The one-dimensional soft-Coulomb model of [He–H–H–H]⁺

Four electrons on a continuous line repel by w(r) = 1/√(r² + 2.25), in atomic units. Fixed nuclei of charges 2, 1, 1 and 1 at x = −6, −2, 2 and 6 attract each with v(x) = −2/√((x + 6)² + 2.25) − 1/√((x + 2)² + 2.25) − 1/√((x − 2)² + 2.25) − 1/√((x − 6)² + 2.25). E is the lowest singlet, and E′ the lowest triplet. Nuclear repulsion is not included.

Bounds, including those on v, orbital energies and Onsager's cost, are rounded outwards (lower ones down, upper ones up). Gaps and the percentage recovered come from the printed numbers.

Cutting the line at ±17 with Neumann conditions can only lower E, and v ≥ −0.343 outside. With one, two, three or four electrons out there, their repulsion dropped and the rest bounded as below, the energy is at least −3.546 − 0.343 = −3.889, −2.656 − 2 × 0.343 = −3.342, −1.522 − 3 × 0.343 = −2.551 or −4 × 0.343 = −1.372. So a lower bound for |x| < 17 holds on the whole line, up to −3.889.

At the nuclei, v(−6) = −4/3 − 1/√18.25 − 1/√66.25 − 1/√146.25 = −1.773, v(−2) = −2/√18.25 − 2/3 − 1/√18.25 − 1/√66.25 = −1.492, v(2) = −2/√66.25 − 1/√18.25 − 2/3 − 1/√18.25 = −1.381 and v(6) = −2/√146.25 − 1/√66.25 − 1/√18.25 − 2/3 = −1.189. Inside the cuts, orbitals 1 to 5 have energies of at least −1.522, −1.324, −1.202, −1.054, −0.951. Dropping w gives E ≥ −2 × 1.522 − 2 × 1.324 = −5.692.

Onsager: w is positive definite, so the four electrons with countercharges 1.4, 0.8, 0.8 and 0.6 at −6, −2, 2 and 6 have energy ≥ 0, self-terms included. In place of their repulsion, v becomes −0.6/√((x + 6)² + 2.25) − 0.2/√((x + 2)² + 2.25) − 0.2/√((x − 2)² + 2.25) − 0.4/√((x − 6)² + 2.25), at a cost of ½(4 + 1.4² + 0.8² + 0.8² + 0.6²)w(0) + 2.24w(4) + 1.6w(8) + 0.84w(12) ≤ 3.324. The new levels inside the cuts give E ≥ −2 × 0.385 − 2 × 0.318 − 3.324 = −4.730, recovering 62% of w's effect (about 1.54).

A preliminary trial state gives E ≤ −4.15. Bazley's inequality w ≥ P[P(w + c)⁻¹P]⁻¹P − c holds for any projection P and shift c > 0. If P keeps the orbital products with energy under the cutoff −4.15 + 6c, all others stay at or above −4.15, and a finite matrix gives the bound. Projected singly, the pairs in the orbitals (1,1,2,2), even or odd under exchange, would trade means for harmonic means:
pair | number | ⟨w⟩ | 1/⟨1/(w + 0.05)⟩ − 0.05
(1,1) even | 1 | 0.490 | 0.444
(1,2) odd | 3 | 0.293 − 0.047 ≈ 0.246 | 0.217
(1,2) even | 1 | 0.293 + 0.047 ≈ 0.340 | 0.266
(2,2) even | 1 | 0.384 | 0.305
First order is about −5.692 + 0.490 + 3 × 0.246 + 0.340 + 0.384 ≈ −3.740. The cutoff −3.85 keeps 401 singlets and gives −4.159. The best trial state's main configurations in the first eight orbitals have these uncertified weights.
orbitals | energy | in that matrix's lowest state | in the best trial state
(1,1,2,3) | −2 × 1.522 − 1.324 − 1.202 = −5.570 | 0.3460 | 0.3447
(1,1,2,4) | −2 × 1.522 − 1.324 − 1.054 = −5.422 | 0.2342 | 0.2329
(1,1,2,2) | −2 × 1.522 − 2 × 1.324 = −5.692 | 0.1044 | 0.1038
(1,1,2,5) | −2 × 1.522 − 1.324 − 0.951 = −5.319 | 0.0893 | 0.0888
(1,1,3,3) | −2 × 1.522 − 2 × 1.202 = −5.448 | 0.0608 | 0.0614
(1,1,3,4) | −2 × 1.522 − 1.202 − 1.054 = −5.300 | 0.0304 | 0.0308
(1,1,3,5) | −2 × 1.522 − 1.202 − 0.951 = −5.197 | 0.0283 | 0.0285
all others | – | 0.1066 | 0.1091

Rayleigh–Ritz with walls at ±17 gives upper bounds, and gaps are relative to w's effect, 1.54.
c | cutoff | Neumann states | lower | upper | gap | time
0.05 | −3.85 | 401 | −4.1587 | −4.1561 | 0.17% | 0.52 s
0.15 | −3.25 | 1144 | −4.15739 | −4.15651 | 0.057% | 1.6 s
So −4.15739 ≤ E ≤ −4.15651. The trial state has ⟨Σw⟩ ≈ 1.28 and largest natural occupations 1.963, 1.669, 0.311, 0.038, with 1.74, 0.67, 0.86 and 0.73 electrons nearest to x = −6, −2, 2 and 6.

The same method encloses the other state.
state | bound without w (inside the cuts) | main orbitals and weight | lower | upper | minus E
lowest triplet | −5.570 | (1,1,2,4), 36% | −4.13412 | −4.13313 | [0.02239, 0.02426]

Moving the four nuclei gives:
spacings | nuclear repulsion | that plus E | E′ − E (≥ 0 by Lieb–Mattis)
3, 3, 3 | 4w(3) + 3w(6) + 2w(9) = 1.8968 | [−2.7348, −2.7334] | [0.0653, 0.0685]
3.5, 3.5, 3.5 | 4w(3.5) + 3w(7) + 2w(10.5) = 1.6581 | [−2.7148, −2.7133] | [0.0377, 0.0423]
4, 4, 4 | 4w(4) + 3w(8) + 2w(12) = 1.470286 | [−2.68711, −2.68622] | [0.02239, 0.02426]
4.5, 4.5, 4.5 | 4w(4.5) + 3w(9) + 2w(13.5) = 1.3193 | [−2.6602, −2.6572] | [0.0100, 0.0162]
5.5, 5.5, 5.5 | 4w(5.5) + 3w(11) + 2w(16.5) = 1.0926 | [−2.6105, −2.6068] | [0, 0.0082]
The total rises at each step outwards.